A one-dimensional complex A₂B with contact forces

The real line holds two bosons A of mass 1 and charge −1 and one particle B of mass 5 and charge 6. H = Σpᵢ²/2mᵢ + Σgᵢⱼδ(xᵢ − xⱼ) over three pairs (ħ = 1), with the charges' products g(AA) = 1 and g(AB) = −6. Is A₂B stable, and where is the bottom E of its spectrum?

Decimal bounds, including those on the margin of stability, are rounded outwards (lower ones down, upper ones up). Percentages come from the printed bounds.

A pair of reduced mass μ has the cusp exp(−κ|x|), with κ = −μg: κ(AA) = −1 × 1/2 = −1/2 and κ(AB) = 6 × 5/6 = 5. So AB is bound at −½ × 5 × 6 = −15.

Hall–Post: the internal kinetic energy is the sum of the pairs' relative ones with weights (mᵢ + mⱼ)/7, and each weight divides that pair's energy. Dropping the AA repulsion leaves E ≥ −2 × 15/(6/7) = −35.

Barta: E is at least the least Hψ/ψ of any positive ψ. The product ψ of the three cusps cancels every δ, and decays in each gap at the rate a = Σκ of the pairs spanning it. With vᵢ = −∂ᵢ ln ψ/mᵢ, the two orderings up to reflection have
ordering | a | v | Hψ/ψ = −Σ½mv² | probability
AAB | 9/2, 10 | −9/2, −11/2, 2 | −81/8 − 121/8 − 10 = −141/4 | 9/19
ABA | 9/2, 9/2 | −9/2, 0, 9/2 | −81/8 − 81/8 = −81/4 | 10/19
The least value, in AAB, proves E ≥ −141/4 = −35.2500. The probabilities go as 1/Πa, halved for ABA with no separate mirror image, and averaging gives E ≤ −2079/76 ≤ −27.3552.

The v need not be a gradient. Squaring ∂ᵢ + mᵢvᵢ proves E ≥ −max Σ½mv² whenever the separation speeds of two neighbours, before and after their exchange, add up to at least −2g: −2 for AA and 12 for AB. The optimum rounds to this, with v reversed and negated in mirror images.
ordering | v | Σ½mv²
AAB | −3.94, −4.94, 1.78 | 27.8846
ABA | −5.28, 0, 5.28 | 27.8784
In AAB, for instance, AA has 2 × (−1) = −2 and AB has 6.72 + 5.28 = 12 with ABA. Hence E ≥ −27.8846.

For an upper bound, let the rate in a gap depend freely on the two groups that it separates: a = 4.8 for A–AB and 9.6 for B–A₂.
ordering | probability | v | Σ½mv² | contacts Σga
AAB | 0.5000 | −4.8, −4.8, 1.92 | 32.26 | 4.8 − 57.6 = −52.8
ABA | 0.5000 | −4.8, 0, 4.8 | 23.04 | −28.8 − 28.8 = −57.6
The unrounded entries give E ≤ −27.5520, and sums of 3, 8 and 24 such functions, with identical particles told apart and then symmetrized, give −27.6448, −27.6668 and −27.6726 (0.75 s).

Against E ≤ −27.6726, relative gaps are 26% for Hall–Post, 27% for Barta and 0.76% for the unrounded v, whose bound is −27.8818 (6 ms). Dropping the AA repulsion lowers that to −30.212. Uncertified, the optimum's multipliers (and the trial state) give probability 0.543 (0.516) to AAB and 0.457 (0.484) to ABA, while ⟨δ⟩ is 2.14 (2.30) for AA and 4.83 (4.81) for AB.

Thresholds are −15 for A + AB and 0 for B + A₂. So A₂B is stable, by at least 12.6726 and at most 12.8818, against A + AB.